Exactly solvable pieces for the spin-2 Heisenberg model on the square-octagon lattice with centred octagons, J = (1/2, 1, 1)

Spins 2 sit on the infinite square-octagon lattice with centred octagons. Its 2D cell has five sites (A, B1 to B4), and B4(1,0) is B4 shifted by (1,0) cells. Each cell's 14 bonds form three symmetry classes:
class 1, J₁ = 1/2: B1–B2, B1–B4(1,0), B2–B3(0,1), B3–B4(1,−1) (making squares)
class 2, J₂ = 1: B1–B3, B2–B4 (making dimers)
class 3, J₃ = 1: A–B1, A–B1(−1,0), A–B2, A–B2(0,−1), A–B3, A–B3(−1,0), A–B4, A–B4(0,−1) (spokes, making a connected net)
H = Σ J Sᵢ·Sⱼ counts each bond once, with ħ = 1. Bound the ground-state energy per site, e.

Decimal bounds are rounded outwards (lower ones down, upper ones up). Gaps and percentages come from the printed numbers.

Let cₖ be the mean of ⟨S·S⟩ over class k. The classes have 4/5, 2/5 and 8/5 bonds per site, so e = (2/5)c₁ + (2/5)c₂ + (8/5)c₃. An operator inequality on a small piece, averaged over its symmetry copies, constrains c₁, c₂ and c₃ in any state. Minimizing e under such constraints gives a lower bound. A piece's sites are numbered as listed, and a sum of spins shares its letter with its quantum number.

Single bonds allow −6 ≤ c₁, c₂, c₃ ≤ 4, so e ≥ −72/5, with the optimum c = (−6, −6, −6).

Stars.
(a) On the four-arm star {B1, A, B2, B3, A(1,0)}, K = S₂+S₃+S₄+S₅ and T = S₁+K give S₁·K = (1/2)T(T+1) − (1/2)K(K+1) − 3, with minimum −18 at (K, T) = (8, 6) (next −16 at (7, 5), then −14 at (6, 4)). Its bonds 1–3 (class 1), 1–4 (class 2) and 1–2, 1–5 (class 3) give c₁ + c₂ + 2c₃ ≥ −18, which the last optimum's −24 violates.
(b) On the eight-arm star {A, B1, B2, B3, B4, B1(−1,0), B2(0,−1), B3(−1,0), B4(0,−1)}, K = S₂+…+S₉ and T = S₁+K give S₁·K = (1/2)T(T+1) − (1/2)K(K+1) − 3, with minimum −34 at (K, T) = (16, 14) (next −32 at (15, 13), then −30 at (14, 12)). Its eight bonds of class 3 give 8c₃ ≥ −34, which the last optimum's −48 violates.
By (a) and (b), e = (2/5)(c₁ + c₂ + 2c₃) + (1/10)(8c₃) ≥ −36/5 − 17/5 = −53/5, now at c = (−4, −11/2, −17/4).

Simplices.
(c) On the triangle {A, B1, B3}, T = S₁+S₂+S₃ gives S₁·S₂ + S₁·S₃ + S₂·S₃ = (1/2)T(T+1) − 9, with minimum −9 at T = 0 (next −8 at 1, then −6 at 2). Its bonds 2–3 (class 2) and 1–2, 1–3 (class 3) give c₂ + 2c₃ ≥ −9, which the last optimum's −14 violates.
(d) The triangle {A, B1, B2} has the levels of (c). Its bonds 2–3 (class 1) and 1–2, 1–3 (class 3) give c₁ + 2c₃ ≥ −9, which the last optimum's −25/2 violates.
By (c) and (d), e = (2/5)(c₂ + 2c₃) + (2/5)(c₁ + 2c₃) ≥ −18/5 − 18/5 = −36/5, now at c = (−1/2, −1/2, −17/4).

Complete multipartite pieces gain nothing, as c = (−1/2, −1/2, −17/4) still satisfies all 3 inequalities kept for these pieces, which aren't listed here.

Pieces with weighted inner bonds.
(e) On the four-triangle windmill {A, B1, B2, B3, B2(0,−1), B4, B1(−1,0), B3(−1,0), B4(0,−1)}, K = S₂+S₃, L = S₄+S₅, M = S₆+S₇, N = S₈+S₉, P = K+L+M+N and T = S₁+P give S₁·P + S₈·S₉ + S₆·S₇ + S₄·S₅ + S₂·S₃ = (1/2)T(T+1) − (1/2)P(P+1) + (1/2)N(N+1) + (1/2)M(M+1) + (1/2)L(L+1) + (1/2)K(K+1) − 27, with minimum −30 at (K, L, M, N, P, T) = (1, 1, 1, 1, 4, 2), (1, 1, 1, 2, 5, 3), (1, 1, 2, 2, 6, 4), (1, 2, 2, 2, 7, 5) and (2, 2, 2, 2, 8, 6) (next −29), up to swapping like groups of sites. Its four class-1 and eight class-3 bonds give 4c₁ + 8c₃ ≥ −30, which the last optimum's −36 violates.
(f) The four-triangle windmill {A, B1, B3, B2, B4, B1(−1,0), B3(−1,0), B2(0,−1), B4(0,−1)} has the levels of (e). Its four class-2 and eight class-3 bonds give 4c₂ + 8c₃ ≥ −30, which the last optimum's −36 violates.
By (e) and (f), e = (1/10)(4c₁ + 8c₃) + (1/10)(4c₂ + 8c₃) ≥ −3 − 3 = −6, now at c = (−3, −3, −9/4).

Trial states give upper bounds.
Point the spins in a plane, with A at 0°, B1 at 120°, B2 at 180°, B3 at 240°, B4 at 240°, and turn them by 0° and 60° per cell along the two axes. Then c₁ = 2cos 60° + 2cos 120°, c₂ = 2cos 60° + 2cos 120° and c₃ = 3cos 120° + cos 180°, so e ≤ −4.
Put B2, B3 and B4 down and A and B1 up in every cell. Then 2 of 4, 1 of 2 and 6 of 8 bonds are antiparallel, so c = (0, 0, −2) and e ≤ −16/5 = −3.2.
On each antiparallel bond, with i up and j down, now apply exp(−2iθ SˣᵢSʸⱼ), and write s = sin θ, u = cos θ. These gates commute, and a partner of spin S shortens a site's mean spin by u^(2S). Summing 2S over a site's partners gives m = 24 (A) and 12 (B1, B2, B3, B4). With g = uᵐ⁻¹, a gated bond's ⟨S·S⟩ is multiplied by gᵢgⱼ + s(gᵢ + gⱼ), and any other's by u^(2S) for each partner that its ends don't share:
  c₁ = 2u¹⁶ − 2u²² − 4su¹¹
  c₂ = 2u⁸ − 2u²² − 4su¹¹
  c₃ = u²⁰ − 3u³⁴ − 3su¹¹ − 3su²³
At s = 0.08, c ≈ (−0.27265, −0.22323, −2.20657) and e ≤ −3.7288.
Or isolate the braced square {B2, B4, A, A(0,1)} and the bonds {B1, B3}, {B1(0,1), B3(0,1)} and {B2(0,1), B4(0,1)}, repeated by (1,1) and (1,−1). Rotation-averaged ground states make all other bonds vanish. On {B2, B4, A, A(0,1)}, K = S₃+S₄ and T = S₁+S₂+K give S₁·S₂ + S₁·K + S₂·K = (1/2)T(T+1) − (1/2)K(K+1) − 6, with minimum −16 at (K, T) = (4, 0). So e ≤ (−16 − 3 × 6)/10 = −17/5 = −3.4.

Each row keeps the pieces above it, except in the last column. Gaps run from the exact fractions above to the −4 of the coplanar state, relative to its magnitude.
pieces added | inequalities kept for these pieces (the strongest for each left side) | e ≥ | gap | e ≥ from these and single bonds
single bonds | 6 | −14.4000 | 260% | −14.4000
stars | 13 | −10.6000 | 165% | −10.6000
simplices | 2 | −7.2000 | 80% | −7.2000
complete multipartite pieces | 3 | −7.2000 | 80% | −12.0000
pieces with weighted inner bonds | 121 | −6.0000 | 50% | −6.0000
The last column also rests on:
  c₁ + c₂ + 2c₃ ≥ −20, from equal weights on the square {A, B1, B2, B3} (opposite corners first)
  4c₃ ≥ −20, from equal weights on the square {A, A(1,0), B1, B3} (opposite corners first)
  for complete multipartite pieces, e = (2/5)(c₁ + c₂ + 2c₃) + (1/5)(4c₃) ≥ −8 − 4 = −12
Of the inequalities kept in all rows together, 131 aren't printed above, as no bound in the table needs them.

So −6.0000 ≤ e ≤ −4.0000. The coplanar state, with c = (0, 0, −5/2), leaves slack 10 in (e) and 10 in (f). Multiplied by 1/10 and 1/10, that is 50% and 50% of the gap of 2. With e ≤ −4, single bonds and the lettered inequalities force −4.250 ≤ c₃ ≤ 0.500.